An electron in a nanocrystal of tetrahedral symmetry with 14 facets

In nm, the crystal is cut out by x ≤ 5, x + y − z ≤ 9 and x + y + z ≤ 10, with their images under permutations of x, y and z and changes of two signs. Bound the lowest eigenvalue λ of the continuum −∇² with hard walls, and the confinement energy 38.1λ/m meV for an effective mass of m = 0.067 electron masses.

Bounds are rounded outwards (lower ones down, upper ones up). Gaps, percentages and energies in meV come from the printed bounds.

facet | copies | corners | area | distance from (0, 0, 0) | copies×area/distance
x = 5 | 6 | (5, −9/2, −1/2), (5, −1/2, −9/2), (5, 9/2, 1/2), (5, 1/2, 9/2) | 40 | 5 | 48
x + y − z = 9 | 4 | (5, −1/2, −9/2), (9/2, −1/2, −5), (−1/2, 9/2, −5), (−1/2, 5, −9/2), (9/2, 5, 1/2), (5, 9/2, 1/2) | 141√3/8 | 3√3 | 47/2
x + y + z = 10 | 4 | (5, 9/2, 1/2), (9/2, 5, 1/2), (1/2, 5, 9/2), (1/2, 9/2, 5), (9/2, 1/2, 5), (5, 1/2, 9/2) | 97√3/8 | 10√3/3 | 291/20

The volume is 400 + 423/2 + 485/3 = 4639/6, and a ball of that volume has a lower level (Faber–Krahn), so λ ≥ 0.3044. A trial state that is constant on scaled copies of the surface gives λ ≤ π²Σ(area/distance)/(3×volume) ≈ π²×86.050/(3×773.17), at most 0.3662.

The section at height z or −z has the area S = 98 − 2z² for 0 ≤ z ≤ 1/2, 99 − 2z − 2z² for 1/2 ≤ z ≤ 9/2 and 180 − 38z + 2z² for 9/2 ≤ z ≤ 5. By Faber–Krahn in the plane it costs at least V = (2.4048255…)²π/S, so the lowest level of −f″ + Vf is a lower bound. With each slab's least V, integrate −f″ + Vf = 0.3f downwards from f(5) = 0:

down to z | largest S | V ≥ | −f′/f
4.75 | 44.63 | 0.407 | 4.01
4.5 | 49.50 | 0.367 | 2.01
4.25 | 54.38 | 0.334 | 1.34
4 | 59.00 | 0.307 | 1.01
3.75 | 63.38 | 0.286 | 0.802
3.5 | 67.50 | 0.269 | 0.662
3.25 | 71.38 | 0.254 | 0.558
3 | 75.00 | 0.242 | 0.477
2.75 | 78.38 | 0.231 | 0.410
2.5 | 81.50 | 0.222 | 0.354
2.25 | 84.38 | 0.215 | 0.306
2 | 87.00 | 0.208 | 0.263
1.75 | 89.38 | 0.203 | 0.224
1.5 | 91.50 | 0.198 | 0.188
1.25 | 93.38 | 0.194 | 0.154
1 | 95.00 | 0.191 | 0.122
0.75 | 96.38 | 0.188 | 0.091
0.5 | 97.50 | 0.186 | 0.061
0.25 | 97.88 | 0.185 | 0.032
0 | 98.00 | 0.185 | 0.0029

With no node and f still growing at the middle, λ ≥ 0.3. Among states even under x ↔ y and x ↔ −y, Liu's Crouzeix–Raviart bound (15248 faces) puts the first two levels above 0.297 and 0.559. Given the second, Lehmann–Goerisch turns each Ritz upper bound into a lower one, here with polynomials on 90 tetrahedra:

degree | functions | lower | upper | gap/upper | time
2 | 102 | 0.308 | 0.331 | 6.9% | 20 ms
3 | 363 | 0.32037 | 0.32122 | 0.26% | 40 ms
4 | 884 | 0.32079 | 0.32093 | 0.044% | 0.1 s
6 | 3066 | 0.320867 | 0.320880 | 0.0041% | 0.6 s

With 0.320867 ≤ λ ≤ 0.320880, the energy is 182.463 to 182.471 meV, of which Faber–Krahn proves 95% and the slices 93%. The lowest level that is odd under x ↔ y lies in [0.64966, 0.65038], by the same method, so it is 186.96 to 187.38 meV higher.